Temple's bound with a proved gap for benzothiophene in the Hubbard model

The molecule is C₈H₆S, with the SMILES c1ccc2sccc2c1. Its nine heavy atoms, numbered in that order, have one π orbital each, and the 10 bonds are 1–2–…–9, 1–9 and 4–8. The Hamiltonian is H = −t Σ hᵢⱼ + Σ εᵢnᵢ + U Σ nᵢ↑nᵢ↓, where hᵢⱼ = Σσ (c†ᵢσ cⱼσ + h.c.) hops along a bond. Here t = 1 and U = 0.5, so energies are in units of t. The site energy εᵢ is −1.25 on sulfur 5, and 0 elsewhere.

With 10 π electrons and total spin 0, this finite lattice model has 5,292 multiplets, with energies E₀ ≤ E₁ ≤ …. We bound E₀ from both sides, using only products of the Hamiltonian with vectors.

Bounds are rounded outwards: lower ones (including Temple's ρ) down, and upper ones (the mean energies) up. Differences and percentages come from the printed numbers.

Temple's inequality says that a state with mean energy m and variance σ² gives E₀ ≥ m − σ²/(ρ − m), provided that m < ρ ≤ E₁. It follows from ⟨(H − E₀)(H − ρ)⟩ ≥ 0. A Ritz value for E₁ is an upper bound, so it can't serve as ρ. But the repulsion is positive, so no level Eⱼ falls as U grows, with the site energies held fixed, and at U = 0 all are known. The Hückel levels are −2.5787, −1.7532, −1.3041, −0.8121, −0.5501, 0.8683, 1.1968, 1.5200 and 2.1632. Listing their occupations from the lowest up, the free singlets begin:

level | occupations | energy
E₀ | 22222 | −13.9964
E₁ | 222211 | −12.5780
E₂ | 222121 | −12.3160
E₃ | 2222101 | −12.2495
E₄ | 2221201 | −11.9875
E₅ | 22221001 | −11.9263
E₆ | 221221 | −11.8240
E₇ | 22212001 | −11.6643

The free E₁ gives ρ = −12.579, but at U = 0.5 the best trial state has m = −12.6026608, which leaves little room. So start from E₇ ≥ −11.665 and raise U in steps, with the start and the steps planned from the numerical low spectrum up to the final U. Eⱼ ≥ x means that at most j levels lie below x, so finding i of them in a window under x leaves at most j − i below the window, there and at all larger U. Residuals verify each value to 10⁻⁴ (0.04 s in all, without the planning).

U | known | eigenvalues found below that | conclusion
0.05 | E₇ ≥ −11.665 | −11.6769, −11.7767, −11.8367 | E₄ ≥ −11.837
0.1 | E₄ ≥ −11.837 | −11.9617, −12.0251 | E₂ ≥ −12.026
0.15 | E₂ ≥ −12.026 | −12.1392 | E₁ ≥ −12.140

So ρ = −12.140 is valid at U = 0.5, whereas such a chain from E₂ or E₄ is estimated to end near −12.43 or −12.29. The trial states are Lanczos vectors grown from the free ground singlet, which has Σ⟨nᵢ↑nᵢ↓⟩ = 2×0.2706 + 0.2657 + 0.2558 + 0.6635 + 0.2434 + 0.3455 + 0.2817 + 0.2620 = 2.8588, and so m ≈ −13.9964 + 0.5×2.8588. The tridiagonal matrix begins with −12.57, −6.96, −6.14, −3.74, −3.55 on its diagonal and 0.43, 1.54, 2.62, 3.76 beside it. Lehmann's bound is Temple's for the vector of the same Krylov space that makes it highest. Widths are shares of the 0.0357 that m gains in all.

Lanczos steps | m ≥ E₀ | σ² | ρ − m | Temple | width | Lehmann | width
0 | −12.567 | 0.185 | 0.427 | −13.01 | 1241% | −13.01 | 1241%
1 | −12.5999 | 0.0137 | 0.4599 | −12.630 | 84% | −12.628 | 79%
2 | −12.6022 | 0.00258 | 0.4622 | −12.6078 | 16% | −12.6068 | 13%
3 | −12.6025 | 0.000613 | 0.4625 | −12.6039 | 3.9% | −12.6036 | 3.1%
4 | −12.60262 | 0.000190 | 0.46262 | −12.60304 | 1.2% | −12.60291 | 0.81%
6 | −12.602656 | 0.000029 | 0.462656 | −12.602719 | 0.18% | −12.602695 | 0.11%
8 | −12.6026608 | 0.0000049 | 0.4626608 | −12.602672 | 0.031% | −12.602667 | 0.017%

Taking E₀ ≈ −12.6026608, after no steps the upper bound is off by 0.036 and Temple's by 0.41. The inequality allows the admixed states to sit at ρ, 0.463 above E₀, while their typical excitation energy σ²/(m − E₀) is 0.185/0.036 ≈ 5.1. The numerical E₁ ≈ −11.146 in place of ρ would narrow Temple's last bracket by a factor of 3.15. Temple's last bound is −12.602672, and Lehmann's best gives −12.602667 ≤ E₀ ≤ −12.6026608. This singlet is nondegenerate, with the next at least 0.4626608 higher.